32 + 7 unequal charges on the sphere S⁵ with the inverse-cube repulsion 1/r³

39 classical particles lie on the unit sphere in ℝ⁶: 32 of kind A with charge q = 1 and 7 of kind B with charge q = 2. A pair at chord distance r has the energy qq′ times 1/r³. Enclose the lowest total energy E₀.

Bounds are rounded outwards (lower ones down, upper ones up). Unless stated otherwise, gaps come from the printed bounds.

With t = x·y = 1 − r²/2, two unit charges have f(t) = 1/(2 − 2t)^(3/2). The zonal polynomials of S⁵ are P₁ = t, P₂ = (6t² − 1)/5, P₃ = (8t³ − 3t)/5, P₄ = (80t⁴ − 48t² + 3)/35, … By the addition theorem, Σ_ij z_i z_j P_k(t_ij) ≥ 0 for any weights z.

First take z = q. Then any h = Σ c_k P_k ≤ f with c₁, c₂, … ≥ 0 gives E₀ ≥ [2116c₀ − 60h(1)]/2, as Σq = 46 and Σq² = 60. That is the Delsarte–Yudin problem for M = 529/15 ≈ 35.267 equal particles. If their low multipoles vanished, a particle's partners would have Σ t^j = M⟨t^j⟩ − 1, with the uniform average ⟨t^j⟩, that is −1, 4.8778, −1, 1.2042, −1, … The best h of degree m touches f at the nodes t of their Gauss or Radau rule, with weights w, and proves 30 Σ w f. The table uses the unrounded t and w.
m | t (w) | f(t) | lower bound
1 | −0.029 (34.27) | 0.3386 | 348
2 | −1 (4.47), 0.117 (29.79) | 0.1250, 0.4258 | 397.3
3 | −0.469 (14.47), 0.292 (19.8) | 0.1985, 0.5939 | 438.94
4 | −1 (0.65), −0.392 (15.59), 0.319 (18.03) | 0.1250, 0.2154, 0.6294 | 443.57

A single h touches f at the same t for all pairs, whatever their charges. Instead give pairs of the kinds a and b their own h_ab = c_ab + Σ G_k[a, b] P_k ≤ f. If the matrices G_k are positive semidefinite, each multipole term T_k = ½ Σ_ij q_i q_j G_k[a_i, a_j] P_k(t_ij) is nonnegative, and E is a constant plus Σ_pairs qq′(f − h_ab) + Σ T_k. A certificate of degree 4, checked in interval arithmetic, is
h_AA = 0.51559 + 0.9351 P₁ + 0.9922 P₂ + 0.7287 P₃ + 0.281 P₄
h_AB = 0.50091 + 0.854 P₁ + 0.8402 P₂ + 0.5345 P₃ + 0.1699 P₄
h_BB = 0.48429 + 0.7815 P₁ + 0.7115 P₂ + 0.3921 P₃ + 0.1028 P₄
The G_k pass an exact positivity test, with determinants 0.0015, 1.4×10⁻⁵, 3.3×10⁻⁵, 2.1×10⁻⁵. The constant is qq′c_ab for each pair, less ½q² Σ_k G_k[a, a] for each particle:
E₀ ≥ 496 × 0.51559 + 448 × 0.50091 + 84 × 0.48429 − 16 × 2.937 − 14 × 1.9879 = 445.99808.

Semidefinite programs give the best certificates. The middle columns are the dual optimum's nearest shell with at least 0.05 partners, as t (partners), and are uncertified.
degree | A around A | A around B | B around B | lower bound | seconds
1 | −0.016 (31) | −0.038 (32) | −0.06 (6) | 348 | 0.07
2 | 0.139 (26.35) | 0.102 (29.05) | 0.063 (4.7) | 397.6 | 0.1
4 | 0.382 (14.18) | 0.276 (19.42) | 0.176 (3.36) | 446.06 | 0.2
5 | 0.375 (15.09) | 0.288 (16.73) | 0.192 (4.6) | 446.20 | 0.3
9 | 0.375 (15.19) | 0.289 (16.41) | 0.191 (4.8) | 446.20 | 0.5
16 | 0.375 (15.19) | 0.289 (16.41) | 0.191 (4.8) | 446.20 | 0.8

The best of 800 numerical descents has its nearest pairs in these ranges (up to four in a row).
pairs | t (partners) | energy of all such pairs
A around A | 0.53 (0.06), 0.46 to 0.24 (14.38), 0.01 (1.25), −0.1 to −0.33 (10.31) | 235.82
A around B | 0.38 to 0.1 (15.14), −0.13 to −0.24 (1.57), −0.37 to −0.55 (14.43), −0.69 (0.71) | 172.73
B around B | 0.22 to 0.18 (5.71), −0.79 (0.29) | 39.73
So 446.20 ≤ E₀ ≤ 448.28. Relative to the correlation energy (the 249.8 saved over random positions), the gap is 1.9% with a single h of degree 4, and with matrices 40% at degree 1, 20% at 2, 0.89% at 4, 0.83% at 5, 0.83% at 9 and 0.83% at 16.

From unrounded values, the last gap comes from f − h on AA pairs (44%), f − h on AB pairs (18%), T₄ (14%), T₅ (8%) and other terms, each no larger (16% in all). In the degree-16 certificate, the top eigenvectors of G₁, G₂, …, times the charges, weight a B 1.82, 1.65, 1.4, 0.98, −0.25 times as much as an A, against the charge ratio 2.